Dipole sum rules for the m = 1 state of planar hydrogen, and the bounds that they give

In atomic units and the continuum, H = −½∇² − 1/r in the plane, and ψ is its nodeless state with m = 1, of energy E = −2/9. The operator W = x + iy raises its angular momentum by 1. Let w be the weights of the normalized Wψ on the levels of H, continuum included, and ω their energies above E, in units of 2|E|. From the sums t_k = Σw/ωᵏ, bound J = Σwω/(ω² + ν²), this channel's part of the response at the imaginary frequency iν with ν = 1/2; and X = Σww′/(ω + ω′), this channel's dispersion sum for two such systems. Bounds are rounded outwards. Widths are taken from the printed bounds; other table entries, intermediate steps and diagnostics use unrounded values.

With s = 2r/3, the reduced radial function of Wψ is g = s^(5/2) e⁻ˢ, with the moments ⟨s⁻²⟩ = 1/5, ⟨s⁻¹⟩ = 2/5, ⟨s⟩ = 3, ⟨s²⟩ = 21/2 and ⟨s³⟩ = 42. In its channel, K = (H − E)/(2|E|) acts as K sʲg = [(j + 1)sʲ⁻¹ − ½j(j + 4)sʲ⁻²]g. Its lowest levels are ω₁ = ½(1 − (3/5)²) = 8/25 and ω₂ = ½(1 − (3/7)²) = 20/49, and the continuum starts at ½. Since Kg = g/s, t₋₁ = 2/5 and t₋₂ = 1/5.

Inverse powers stay polynomial (Dalgarno–Lewis). Matching from the top power down gives K⁻¹g = (5/4 + s/2)g, K⁻²g = (45/16 + 9s/8 + s²/6)g and K⁻³g = (475/64 + 95s/32 + 25s²/48 + s³/24)g. So t₁ = 5/4 + 3/2 = 11/4, t₂ = ‖K⁻¹g‖²/‖g‖² = 25/16 + 15/4 + 21/8 = 127/16, and likewise t₃ = 1507/64, t₄ = 18183/256 and t₅ = 221747/1024. All sums to t₁₈ take 29 ms in exact arithmetic. They are moments in u = 1/ω, which lies between 0 and 25/8. Gauss's rule with k free nodes matches 2k moments, and Radau's, with one more node fixed, matches 2k + 1. If a function's next derivative keeps one sign, so does the error of either.

J is the integral of v/(1 + v/4) over v = u², with weights wω whose moments are t₋₁, t₁, t₃, …; these rules are its Padé approximants. The mean is t₁/t₋₁ = 55/8, and the function is concave, so J ≤ (11/4)/(1 + 55/32) = 88/87 ≈ 1.012. The odd derivatives are positive, so a node at v = 0 gives a lower bound, with no use of the gap. The other node is t₃/t₁ = 137/16, so J ≥ (11/4)/(1 + 137/64) = 176/201 ≈ 0.8756. This holds although the power series in ν diverges beyond ω₁ = 8/25.
k | last sum used | Radau | Gauss | width/J
1 | t₃ | 0.87 | 1.02 | 16%
2 | t₇ | 0.9215 | 0.9314 | 1.1%
3 | t₁₁ | 0.92418 | 0.92477 | 0.064%
4 | t₁₅ | 0.924319 | 0.924350 | 0.0034%
The closed-form spectrum gives J = 0.924326 to six digits (uncertified).

For X, the kernel uu′/(u + u′) has negative even derivatives in each variable, so Gauss's rule for w is too high. That for wω, with the kernel u²u′²/(u + u′), is too low. One node each gives 1/(2t₋₁) = 5/4 ≤ X ≤ t₁/2 = 11/8. Two nodes for w are the roots of 14/3 − 55u/12 + u², with 0.2004 at 1.527 and 0.7996 at 3.057. So X ≤ 0.2004²×0.76338 + 2×0.2004×0.7996×1.0182 + 0.7996²×1.5283 ≈ 1.335. For wω they are 0.1143 at 1.250 and 0.2857 at 3.000.
k | last sum used | lower | upper | width/X
1 | t₁ | 1.25 | 1.38 | 9.8%
2 | t₃ | 1.3308 | 1.3341 | 0.25%
3 | t₅ | 1.333154 | 1.333244 | 0.0068%
4 | t₇ | 1.3332182 | 1.3332213 | 0.00023%
5 | t₉ | 1.33322034 | 1.33322049 | 1.1×10⁻⁵%
The closed-form spectrum gives X = 1.33322 to six digits (uncertified).